Pairing of 15 active spin-½ fermions in momentum shells of a periodic cube: quasi-spin bounds

The model keeps six levels at ε = 0, 1, 2, 3, 4, 5 (in model units), with room for 1, 6, 12, 8, 6, 24 time-reversed pairs. Of the 15 spin-½ fermions, one in level 6 stays unpaired (seniority 1), and its fixed energy 5 is left out. With p_j pairs in level j, and S₊ = Σ S_j₊ creating a pair in any state,
H = 2 p₂ + 4 p₃ + 6 p₄ + 8 p₅ + 10 p₆ − G S₊S₋, G = 0.08.
Bound the lowest energy E in this sector.

Bounds are rounded outwards (lower ones down, upper ones up), and the terms that go into them to the safe side. Gaps come from the printed numbers, unless stated otherwise.

Blocking leaves Ω = 1, 6, 12, 8, 6, 23 places for 7 pairs. The levels are quasi-spins 1/2, 3, 6, 4, 3, 23/2, with S_j₊S_j₋ = p_j(Ω_j − p_j + 1). The Fermi sea p = (1, 6, 0, 0, 0, 0) gives E ≤ 12 − 0.08·(1·1 + 6·1) = 11.44. The total quasi-spin is ≤ 28, so its Casimir gives S₊S₋ ≤ 7·50 = 350 and E ≥ 12 − 0.08·350 = −16. The state φ that attains 350 fills each level to 1/8, and has energy (1/8)·386 − 28 ≤ 20.25.

Schur complement. The state φ draws 7 of 56 places without replacement, so its energy variance is (7·49/55)·[3188/56 − (386/56)²] ≤ 58.729. Orthogonal to φ the quasi-spin is ≤ 27, so S₊S₋ ≤ 6·49 and H ≥ 12 − 0.08·294 = −11.52. The lower root of (20.25 − E)(−11.52 − E) = 58.729 gives E ≥ −13.28.

Pair vibrations (RPA). Close the lowest level, with one pair and energy 0. Let b = S_j₋/√Ω_j above and S_j₊/√Ω_j below. Then b†b is at most the number of excitations and [b, b†] ≤ 1, so Bogoliubov's sum of squares for true bosons, if stable, still bounds H from below. Give the bosons the coupling 0.068, and bound the other 0.012 of G by the Casimir. The modes solve
1/z + 6/(2 − z) + 12/(4 − z) + 8/(6 − z) + 6/(8 − z) + 23/(10 − z) = 1/0.068.
At z = 0.76 the left side is at most 1.316 + 4.839 + 3.704 + 1.527 + 0.829 + 2.490 < 1/0.068, so this chemical potential is stable, and the root below that is ≤ 0.295. Its shift from the closed level gives the zero-point energy, and the six extra pairs count at the chemical potential, so E ≥ 0 + 6·0.76 − (0.295 − 0) − 0.012·350 ≥ 0.06.

Cauchy–Schwarz. With weights w = 0.065, 0.223, 0.294, 0.136, 0.071, 0.211 of sum 1, S₊S₋ ≤ Σ S_j₊S_j₋/w_j, so H ≥ Σ f_j(p_j) with convex f_j:
f₁ = −(0.08/0.065) p(2 − p), increments −1.23
f₂ = 2 p − (0.08/0.223) p(7 − p), increments −0.15, 0.57, 1.28, 2.00, 2.72, 3.43
f₃ = 4 p − (0.08/0.294) p(13 − p), increments 0.73, 1.28, 1.82, 2.37, …, 6.72
f₄ = 6 p − (0.08/0.136) p(9 − p), increments 1.29, 2.47, 3.65, 4.82, 6.00, 7.18, 8.35, 9.53
f₅ = 8 p − (0.08/0.071) p(7 − p), increments 1.24, 3.49, 5.75, 8.00, 10.25, 12.51
f₆ = 10 p − (0.08/0.211) p(24 − p), increments 1.28, 2.04, 2.80, 3.55, …, 17.96
The 7 smallest increments end at 1.28 (next: 1.28) and give p = (1, 2, 2, 0, 1, 1), so E ≥ −1.231 + 0.412 + 2.013 + 0 + 1.239 + 1.279 ≥ 3.71.

Barta. No off-diagonal element of H is positive, so E is at least the least local energy Hψ/ψ of any ψ > 0. With the amplitude Π x_j^p_j on each placement of the 7 pairs, Hψ/ψ = Σ 2ε_j p_j − G[7 + (Σ p_j/x_j)(Σ (Ω_j − p_j) x_j)]. For x = 1, 0.613, 0.261, 0.169, 0.126, 0.1, the five lowest of the 538 fillings p and the highest are
(0, 0, 0, 7, 0, 0): 42 − 0.08·(7 + 41.421·11.035) ≥ 4.87
(1, 0, 6, 0, 0, 0): 24 − 0.08·(7 + 23.989·9.652) ≥ 4.91
(1, 6, 0, 0, 0, 0): 12 − 0.08·(7 + 10.788·7.54) ≥ 4.93
(0, 0, 0, 0, 0, 7): 70 − 0.08·(7 + 70·11.518) ≥ 4.93
(0, 0, 0, 6, 1, 0): 44 − 0.08·(7 + 43.44·11.078) ≥ 4.94
(0, 4, 0, 0, 0, 3): 38 − 0.08·(7 + 36.5253·9.466) ≥ 9.78
So E ≥ 4.87.

The projected BCS state (S₁₊ + 0.47 S₂₊ + 0.21 S₃₊ + 0.12 S₄₊ + 0.086 S₅₊ + 0.065 S₆₊)⁷|blocked⟩/7! has a squared norm of about 0.0474, the t⁷ coefficient of (1 + t) (1 + 0.2209 t)⁶ (1 + 0.0441 t)¹² (1 + 0.0144 t)⁸ (1 + 0.007396 t)⁶ (1 + 0.004225 t)²³. It has ⟨p⟩ ≈ 0.839, 3.11, 1.98, 0.474, 0.187, 0.414 and, from unrounded values, Σ 2ε_j⟨p_j⟩ ≤ 22.6056 and ⟨S₊S₋⟩ ≥ 200.4364, so E ≤ 22.6056 − 0.08·200.4364 ≤ 6.571. Barta's least and greatest local energies Hψ/ψ for a converged ψ > 0 (538 components, 30 ms) give 6.551 ≤ E ≤ 6.552, with ⟨p⟩ ≈ 0.840, 3.13, 1.94, 0.489, 0.183, 0.416. That upper bound is a gain of 4.888 on the sea, of which this projected state misses 0.39%.

The column G = 0.08 gives the gap from each lower bound above to 6.552, as a share of that gain. The other two use their own gains, and retuned, unrounded bounds.
method | G = 0.02 | G = 0.08 | G = 0.32 | time
Casimir | 15827% | 461% | 43% | <1 ms
Schur | 16940% | 406% | 23% | <1 ms
bosons | 2.8% | 133% | 18% | 0.1 s
Cauchy–Schwarz | 312% | 58% | 12% | 0.1 s
Barta | 493% | 34% | 0.59% | 90 ms